Enclosing the natural occupation numbers of triplet VN

VN has a bond of 1.54 Å, with z pointing from V to N. Ĥ is the Coulomb Hamiltonian of 8 electrons (22 more are frozen) in 9 orbitals: 8σ² 3π⁴ 1δ¹ 9σ¹ of Hartree–Fock (ROHF) in def2-TZVP, and the 4 virtual combinations closest to the MINAO space. Its rounded integrals define a finite-basis problem, not the continuum one. Energies are in mEh, with totals counted from E(ROHF) = −997.193 Eh. The spin-averaged Fock levels are 8σ −419 (55% on N), 3π −403 (70% on N), 1δ −151/165, 9σ −119 (94% on V), 4π 215 (70% on V) and 10σ 270 (52% on N). Percentages are uncertified weights of orbitals on atoms and, below, of vectors in excitations i → a of the ROHF determinant (only the largest are listed).

ψ is the lowest of 1856 ³A₁ states (in C₂v), and n₁ ≥ … ≥ n₉ are the eigenvalues of its spin-summed one-electron density matrix. Given sharp floors L under its energy and β under the next level, bound them from the energies E and occupations of trial states φ: configuration interaction truncated by excitation rank. Bounds are rounded outwards. Widths are taken from the printed bounds; other table entries, intermediate steps and diagnostics use unrounded values.

As an exception, sums of occupations come from their rounded bounds. The margin (±) from Weyl's inequality is rounded up.

The second ³A₁ level (85% 8σ → 1δ), rounded down, is β = −6. A verified Cholesky factorization of Ĥ − β plus a rank-one term proves that only ψ lies below it (this step needs the whole matrix, and is not timed below). A converged Temple bound gives L ≈ −175.64841. By Eckart, the angle between φ and ψ has sin²θ ≤ (E − L)/(β − L). Half of any orbital's occupation is a probability, sin²α, and no measurement separates two states by more than their angle, so α moves by at most θ. By min–max this holds for each n_k.

CISDTQ lies 4.2359 above L, so θ ≤ arcsin √(4.2359/169.648) ≈ 0.1587. Its n₆ = 0.0916 has α = 0.2157, so ψ's lies between 2 sin²(0.2157 − θ) and 2 sin²(0.2157 + θ), in [0.006, 0.268]. Its n₃ = 1.9083 has α = 1.3550, so ψ's lies between 2 sin²(1.3550 − θ) and 2 sin²(1.3550 + θ), in [1.732, 1.994]. Weyl's inequality with the trace distance gives only n₆ = 0.0916 ± 0.317, which does not even prove it positive. The last column divides by the uncertified true n₆ = 0.102.
φ | dimension | ms to find φ | E − L | θ ≤ | true θ (uncertified) | n₃ of φ | of ψ | n₆ of φ | of ψ | width/n₆
ROHF | 1 | <0.1 | 176 | no bound | – | – | – | – | – | –
CIS | 14 | 0.2 | 171 | no bound | – | – | – | – | – | –
CISD | 142 | 1 | 25.8 | 0.401 | 0.14 | 1.9367 | [1.400, 2] | 0.0623 | [0, 0.597] | 5.9
CISDT | 612 | 25 | 16.5 | 0.317 | 0.11 | 1.9209 | [1.511, 2] | 0.0789 | [0, 0.489] | 4.8
CISDTQ | 1308 | 250 | 4.24 | 0.159 | 0.048 | 1.9083 | [1.732, 1.994] | 0.0916 | [0.006, 0.268] | 2.6
CISDTQ5 | 1746 | 630 | 0.00799 | 0.00687 | 0.0019 | 1.8980 | [1.891, 1.904] | 0.1019 | [0.095, 0.108] | 0.13

With CISDTQ5's θ ≤ 0.00687:
occupation | φ's natural orbital | in φ | α | in ψ
n₁ | 99% 8σ | 1.9048 | 1.3508 | [1.898, 1.911]
n₂, n₃ | 100% 3π | 1.8980 | 1.3430 | [1.891, 1.904]
n₄ | 100% 9σ | 1.0022 | 0.7865 | [0.988, 1.016]
n₅ | 100% 1δ | 0.9988 | 0.7848 | [0.985, 1.013]
n₆, n₇ | 100% 4π | 0.1019 | 0.2277 | [0.095, 0.108]
n₈ | 99% 10σ | 0.0899 | 0.2136 | [0.084, 0.096]
n₉ | 100% 1δ | 0.0046 | 0.0478 | [0.0033, 0.0060]

The weak occupations, from n₆ on, add up to [0.277, 0.318], while 8 less the others gives [0.252, 0.347]. Between 0.02 and 1.98, a common rule for choosing active orbitals, lie n₁ to n₈, and provably no others. Lowering L by 0.1 would widen n₆ to [0.080, 0.126], by 1 to [0.045, 0.180] and by 10 to [0, 0.404].

Varying V–N, with new orbitals, CISDTQ5 gives:
V–N | E − L | β − L | θ ≤ | n₃ of φ | of ψ | n₆ of φ | of ψ
1.40 Å | 0.00772 | 199 | 0.00624 | 1.9267 (3π) | [1.9219, 1.9314] | 0.0729 (4π) | [0.0683, 0.0777]
1.54 Å | 0.00799 | 170 | 0.00687 | 1.8980 (3π) | [1.891, 1.904] | 0.1019 (4π) | [0.095, 0.108]
1.70 Å | 0.0226 | 125 | 0.0135 | 1.8524 (3π) | [1.838, 1.867] | 0.1475 (4π) | [0.133, 0.162]
1.80 Å | 0.0351 | 100 | 0.0188 | 1.8101 (3π) | [1.787, 1.832] | 0.1897 (4π) | [0.168, 0.213]

So n₆ rises at each step from 1.40 Å to 1.80 Å.